Saturation field of competing exchange on the square-hexagon-dodecagon lattice with the short diagonals of its hexagons, J = (1, 0.5, −2, 1)

Spins 1/2 sit on the infinite square-hexagon-dodecagon lattice with the short diagonals of its hexagons. Its 2D cell has twelve sites (A1 to A12), and A12(0,1) is A12 shifted by (0,1) cells. Each cell's 30 bonds form four symmetry classes:
class 1, J₁ = 1: A1–A7, A2–A5, A3–A4, A6–A11, A8–A12, A9–A10 (making dimers)
class 2, J₂ = 0.5: A1–A12(0,1), A2–A6, A3–A9(1,0), A4–A10(1,0), A5–A11, A7–A8(0,1) (making dimers)
class 3, J₃ = −2: A1–A2, A3–A7, A4–A5, A6–A9, A8–A11, A10–A12 (making dimers)
class 4, J₄ = 1: A1–A3, A1–A5, A2–A4, A2–A7, A3–A5, A4–A7, A6–A8, A6–A10, A8–A10, A9–A11, A9–A12, A11–A12 (short diagonals, making triangles)
H = Σ J Sᵢ·Sⱼ − h Σ Sᶻᵢ counts each bond once, with ħ = 1. Bound h*, the least h at which the fully polarized state is a ground state.

Bounds are rounded outwards (lower ones down, upper ones up). Gaps come from the printed bounds.

Let p₁, p₂, p₃, p₄ average the singlet projector Π = 1/4 − S·S by class, and n average ν = 1/2 − Sᶻ. A cell's energy exceeds the polarized state's by −6p₁ − 3p₂ + 12p₃ − 12p₄ + 12hn. Since 0 ≤ Πᵢⱼ ≤ νᵢ + νⱼ, and the antiferromagnetic couplings sum to 3.5 at A1, h* ≤ 3.5.

Give a magnon, or one flipped spin, the amplitudes u = −1, −2, −2, 3, 3, 3, −1, −1, 3, −2, −2, −1 on A1, A2, A3, A4, A5, A6, A7, A8, A9, A10, A11, A12, changing sign with each step along the second axis. A bond's Π is then (Δu)²/2, and by class Σ(Δu)² is 4 × 5² = 100, 2 × 2² + 4 × 5² = 108, 4 × 1² = 4 and 4 × 1² + 4 × 4² + 4 × 5² = 168. So h* ≥ (100 + 0.5 × 108 − 2 × 4 + 168)/(2 × 56) = 157/56 > 2.803.

This optimized state lies below the polarized one for h under its entry, by interval arithmetic.
state | h* ≥
one magnon, with Bloch phases (120°, −120°) per cell | 2.822
A search for compact bound states of two, three or four magnons found none that beats one magnon.

Spread the coefficients of −6p₁ − 3p₂ + 12p₃ − 12p₄ + 12hn over a cluster to make an operator W, perhaps with added terms whose weights cancel over equivalent places. If W ≥ 0, then summing its symmetry copies shows that no state lies below the polarized one, so h* ≤ h. Here is one of 12 clusters tried with tuned weights, the best trade-off of bound and simplicity in its size range:
I, A1 with its five neighbours: A1, A7, A2, A3, A5, A12(0,1)
The table has the best h at which a search by Newton's method certified each, to 0.001, with the number of free weights in brackets.
cluster | sites | equal weights | tuned weights | added pair terms | added three-site terms | gap relative to 2.822 | seconds
I | 6 | 3.694 | 2.823 (10) | 2.823 (22) | 2.823 (48) | 0.035% | 0.4

At h = 2.83, number the sites of I from 1 to 6 and share out these weights evenly:
Π, class 1, total −6: −1.6 over 1–2; −4.4 over 3–5
Π, class 2, total −3: −3 over 1–6
Π, class 3, total 12: 4.7 over 1–3; 7.3 over 2–4
Π, class 4, total −12: −2.8 over 1–4; −2.2 over 1–5; −1.5 over 2–3; −5.5 over 4–5
ν, total 33.96: 8 over 1; 2.4 over 2; 4.9 over 3; 6 over 4; 9.66 over 5; 3 over 6
With 1 to 6 flipped spins, W's lowest levels are 0.012, 0.83, 2.4, 7.0, 17, 34. Interval Cholesky factorization proves W ≥ 0.012 outside the polarized state, where it vanishes, so h* ≤ 2.83. The table's 2.823 comes from a separate certificate at that h, with the weights tuned to seven decimals.

The best upper bound is the table's entry for I with tuned weights, whose certificate isn't printed. So 2.822 ≤ h* ≤ 2.823. The two sides are only 0.001 apart.